Bottom of the lowest band, from local energies, in a body-centred orthorhombic lattice with space group I222

A particle in the infinite continuum has H = −∇² + V, where

V = −6 C₁ − 5 C₂ + 10 C₃
C₁ = cos x cos y
C₂ = cos x cos z
C₃ = sin 2x sin y sin z

The coordinates are the phases bᵢ·r of the conventional cell's reciprocal basis, so ∇² = ∂x² + 1.5∂y² + 2∂z², with energies in units of ħ²b₁²/2m. Reciprocal vectors G = (h, j, l) have integer entries with h + j + l even, and |G|² = h² + 1.5j² + 2l². Bound the least energy E₀, which is measured from V's mean.

Bounds are rounded outwards (lower ones down, upper ones up). Percentages come from the printed numbers.

Term by term V ≥ −(6×1 + 5×1 + 10×1) = −21, and subdividing the cell proves V ≥ v = −11.7. To improve on E₀ ≥ −11.7, write H = (∇ + ∇S)†·(∇ + ∇S) + ε, with S real and periodic. Here ε = V + ∇²S − |∇S|² is the local energy of exp(−S). The first term is nonnegative and annihilates exp(−S), so min ε ≤ E₀ ≤ max ε (Barta).

Build S from C₁, C₂ and C₃. Each symmetrized wave C below has −∇²C = tC, so its coefficient in ∇Cᵢ·∇Cⱼ is that in CᵢCⱼ times (tᵢ + tⱼ − t)/2.

wave | t | size at most
C₁ | 2.5 | 1
C₂ | 3 | 1
C₃ | 7.5 | 1
C₄ = cos y cos z | 3.5 | 1
C₅ = cos 2x | 4 | 1
C₆ = cos 2y | 6 | 1
C₇ = cos 2x cos y cos z | 7.5 | 1
C₈ = cos 2z | 8 | 1
C₉ = sin x sin 2y sin z | 9 | 1
C₁₀ = cos 2x cos 2y | 10 | 1
C₁₁ = sin x sin y sin 2z | 10.5 | 1
C₁₂ = cos 2x cos 2z | 12 | 1
C₁₃ = cos 2y cos 2z | 14 | 1
C₁₄ = cos 4x | 16 | 1
C₁₅ = sin 3x sin 2y sin z | 17 | 1
C₁₆ = sin 3x sin y sin 2z | 18.5 | 1
C₁₇ = cos 4x cos 2y | 22 | 1
C₁₈ = cos 4x cos 2z | 24 | 1
C₁₉ = cos 4x cos 2y cos 2z | 30 | 1

C₁² = 1/4 + (1/4) C₅ + (1/4) C₆ + (1/4) C₁₀, so |∇C₁|² = 5/8 + (1/8) C₅ − (1/8) C₆ − (5/8) C₁₀
C₁C₂ = (1/2) C₄ + (1/2) C₇, so ∇C₁·∇C₂ = (1/2) C₄ − (1/2) C₇
C₁C₃ = (1/4) C₉ + (1/4) C₁₅, so ∇C₁·∇C₃ = (1/8) C₉ − (7/8) C₁₅
C₂² = 1/4 + (1/4) C₅ + (1/4) C₈ + (1/4) C₁₂, so |∇C₂|² = 3/4 + (1/4) C₅ − (1/4) C₈ − (3/4) C₁₂
C₂C₃ = (1/4) C₁₁ + (1/4) C₁₆, so ∇C₂·∇C₃ = −C₁₆
C₃² = 1/8 − (1/8) C₆ − (1/8) C₈ + (1/8) C₁₃ − (1/8) C₁₄ + (1/8) C₁₇ + (1/8) C₁₈ − (1/8) C₁₉, so |∇C₃|² = 15/16 − (9/16) C₆ − (7/16) C₈ + (1/16) C₁₃ + (1/16) C₁₄ − (7/16) C₁₇ − (9/16) C₁₈ + (15/16) C₁₉

For S = s₁C₁ + s₂C₂ + s₃C₃, ε has mean −0.625 s₁² − 0.75 s₂² − 0.9375 s₃², and its terms include C₁ times −6 − 2.5 s₁, C₂ times −5 − 3 s₂ and C₃ times 10 − 7.5 s₃.

The coefficients −2.4, −5/3 and 4/3 would make ∇²S cancel V. Tuned for a term-by-term estimate, S = −0.076 C₁ − 0.29 C₂ + 0.85 C₃ gives
ε = −0.74402875 − 5.81 C₁ − 4.13 C₂ + 3.625 C₃ − 0.02204 C₄ − 0.021747 C₅ + 0.40712825 C₆ + 0.02204 C₇ + 0.33711875 C₈ + 0.01615 C₉ + 0.00361 C₁₀ + 0.063075 C₁₂ − 0.04515625 C₁₃ − 0.04515625 C₁₄ − 0.11305 C₁₅ − 0.493 C₁₆ + 0.31609375 C₁₇ + 0.40640625 C₁₈ − 0.67734375 C₁₉.
The waves add up to at most 16.555 in size, so E₀ ≥ −17.30, which is no better than v.

Tuned for the true minimum, S = −0.94 C₁ − 0.73 C₂ + 0.76 C₃ gives
ε = −1.493425 − 3.65 C₁ − 2.81 C₂ + 4.3 C₃ − 0.6862 C₄ − 0.243675 C₅ + 0.43535 C₆ + 0.6862 C₇ + 0.385925 C₈ + 0.1786 C₉ + 0.55225 C₁₀ + 0.399675 C₁₂ − 0.0361 C₁₃ − 0.0361 C₁₄ − 1.2502 C₁₅ − 1.1096 C₁₆ + 0.2527 C₁₇ + 0.3249 C₁₈ − 0.5415 C₁₉.
At (0, 0, 0), ε ≈ −6.46, and subdivision proves −6.49 ≤ ε ≤ 6.5 everywhere.

Since min ε is concave in S, it can be maximized numerically, and then proved by subdivision. The listed waves join S in order of their terms' sizes in the last ε above. The shortfall is measured from the upper end of −5.311 ≤ E₀ ≤ −5.310, which Ritz's method and a Schur complement give in 489 fully symmetric functions (the ground state is positive, so it has that symmetry).

waves in S | rounded coefficients of C₁, C₂, C₃ | E₀ ≥ | relative shortfall | time
C₁, C₂ and C₃ | −0.93, −0.73, 0.75 | −6.48 | 22% | 0.4 s
+ C₁₅, C₁₆ | −0.90, −0.76, 0.76 | −6.48 | 22% (no gain) | 1.4 s
+ C₄, C₇, C₁₀ | −1.1, −0.64, 0.86 | −6.12 | 15% | 3.7 s
+ C₆, C₈, C₁₂, C₁₈, C₁₉ | −1.3, −0.97, 0.91 | −5.70 | 7.3% | 0.6 s
+ C₅, C₉, C₁₁, C₁₃, C₁₄, C₁₇ | −1.3, −0.97, 0.91 | −5.62 | 5.8% | 0.9 s
+ 19 more from the previous row's ε | −1.4, −1.1, 0.94 | −5.45 | 2.6% | 1.4 s

The dual of the first row minimizes the energy over densities subject only to the uncertainty relation ⟨−∇²⟩ ≥ (25/16) ⟨C₁⟩²/⟨5/8 + (1/8) C₅ − (1/8) C₆ − (5/8) C₁₀⟩ and those for other mixtures of C₁, C₂ and C₃. These means are uncertified:

mean of | relaxed density | ground state
C₁ | 0.54 | 0.64
C₂ | 0.50 | 0.59
C₃ | −0.27 | −0.11
−∇² | 1.9 | 2.6

Second-order perturbation theory gives −6²×(1/4)/2.5 − 5²×(1/4)/3 − 10²×(1/8)/7.5 ≈ −7.350, which is provably too low, by about 38% of |E₀|.